Closed-walk bounds for the Kitaev model on a three-coordinated trigonal net, K = (3, 1)

Spins 1/2, with their three Pauli matrices Γ, sit on an infinite three-coordinated trigonal net. Its 3D cell has six sites (A1 to A6), and A6(1,−1,0) is A6 shifted by (1,−1,0) cells. Each cell's nine bonds form two symmetry classes:
class 1, K₁ = 3: A1–A2, A3–A5, A4–A6 (making dimers)
class 2, K₂ = 1: A1–A3, A1–A6(1,−1,0), A2–A4, A2–A5(1,0,1), A3–A6(0,−1,0), A4–A5(0,0,1) (making chains)
A site uses a different Γ for each of its bonds in H = Σ K ΓᵢΓⱼ. Bound the ground-state energy per site, e, without assuming a flux sector.

Bounds are rounded outwards (lower ones down, upper ones up), and any percentage after “over” down. Gaps come from the printed bounds.

Kitaev's mapping turns H into free Majorana fermions with conserved bond signs uᵢⱼ = −uⱼᵢ = ±1. For the best signs, e = −⟨|ε|⟩/2, averaged over the eigenvalues ε of Mᵢⱼ = iKuᵢⱼ. Row sums show |ε| ≤ 5. The moments μₙ = ⟨εⁿ⟩ count closed walks, and odd loops cancel against their reverses. Let w₁, w₂, w₃ be the mean product of iu around these loops, from −1 (π flux) to 1:
w₁: A1–A3–A5–A4(0,0,−1)–A2(0,0,−1)–A5(1,0,0)–A3(1,0,0)–A6(1,−1,0), three octagons a cell
w₂: A1–A2–A5(1,0,1)–A3(1,0,1)–A6(1,−1,1)–A4(1,−1,1)–A2(1,−1,1)–A1(1,−1,1)–A3(1,−1,1)–A5(1,−1,1)–A4(1,−1,0)–A6(1,−1,0), one dodecagon a cell
w₃: A1–A2–A5(1,0,1)–A4(1,0,0)–A2(1,0,0)–A1(1,0,0)–A3(1,0,0)–A5(1,0,0)–A2(0,0,−1)–A4(0,0,−1)–A5–A3, six dodecagons a cell
With ΣK² = 11 at A1,
  μ₂ = 11
  μ₄ = 159
  μ₆ = 2639
  μ₈ = 47167 + 72w₁
  μ₁₀ = 881631 + 5760w₁
  μ₁₂ = 16980927 + 276480w₁ + 2916w₂ + 1944w₃

Cauchy–Schwarz gives e ≥ −√μ₂/2 ≥ −1.6584. An even polynomial that touches t = |ε| from above at 2 and 4 uses more:
  2816 + 1200t² − 48t⁴ + t⁶ − 3456t = (t − 2)²(t − 4)²(44 + 12t + t²) ≥ 0.
Averaging gives 3456⟨|ε|⟩ ≤ 11023 for any flux. So e ≥ −11023/6912 > −1.5948.

For a trial sector, take u = 1 along each bond as listed, but −1 on A3–A6(0,−1,0), repeated in every cell. Then w₁ = −1, w₂ = −1 and w₃ = 1, and this sector has μ₄ = 159 and μ₆ = 2639. Hölder's inequality gives e ≤ −√(μ₂³/μ₄)/2 ≤ −1.4466, and polynomials under |ε| of degree 8, 12, 16, 20 and 32 give −1.5563, −1.5778, −1.5828, −1.5836 and −1.5841. An uncertified band sum is −1.5841.

Any even polynomial above |ε| on [0, 5] bounds e from below once every loop is given its worst flux. A linear program picks one of each degree, and Sturm's theorem checks it. The last two columns describe the uncertified optimum, and like the gap they use the loop relations.
degree | loop types | e ≥ | with loop relations | relative gap to −1.5841 | touches at t | w₁, w₂, w₃
2 | 0 | −1.6584 | −1.6584 | 4.7% | 3.3 | –
4 | 0 | −1.6116 | −1.6116 | 1.7% | 2.9, 5.0 | –
6 | 0 | −1.5908 | −1.5908 | 0.42% | 2.3, 4.2 | –
8 | 1 | −1.5877 | −1.5877 | 0.23% | 2.2, 4.0, 5.0 | −1
10 | 1 | −1.5851 | −1.5851 | 0.063% | 2.0, 3.5, 4.5 | 1
12 | 3 | −1.5847 | −1.5847 | 0.038% | 1.9, 3.3, 4.4, 5.0 | 0, −1, −1
14 | 7 | −1.5844 | −1.5843 | 0.013% | 1.8, 3.0, 4.0, 4.5 | −1, −1, 1
16 | 13 | −1.5843 | −1.5843 | 0.013% | 1.8, 2.9, 3.7, 4.4, 5.0 | −1, −1, 1
18 | 31 | −1.5842 | −1.5842 | 0.0063% | 1.7, 2.4, 3.2, 4.3, 4.6 | −1.00, −1, 1.00
20 | 72 | −1.5842 | −1.5842 | 0.0063% | 1.6, 2.2, 3.2, 4.2, 4.5, 5.0 | −1, −1, 1
The 2288 loop relations at degree 20 are among the linear inequalities that follow when two loops' signs fix that of a third.

The best lower bound is the table's entry for degree 18, from a separate polynomial that isn't printed. So −1.5842 ≤ e ≤ −1.5841. At degree 20 with the loop relations, w₂ ≥ 0.53 would force e ≥ −1.5840, so over 23% of those dodecagons have π flux.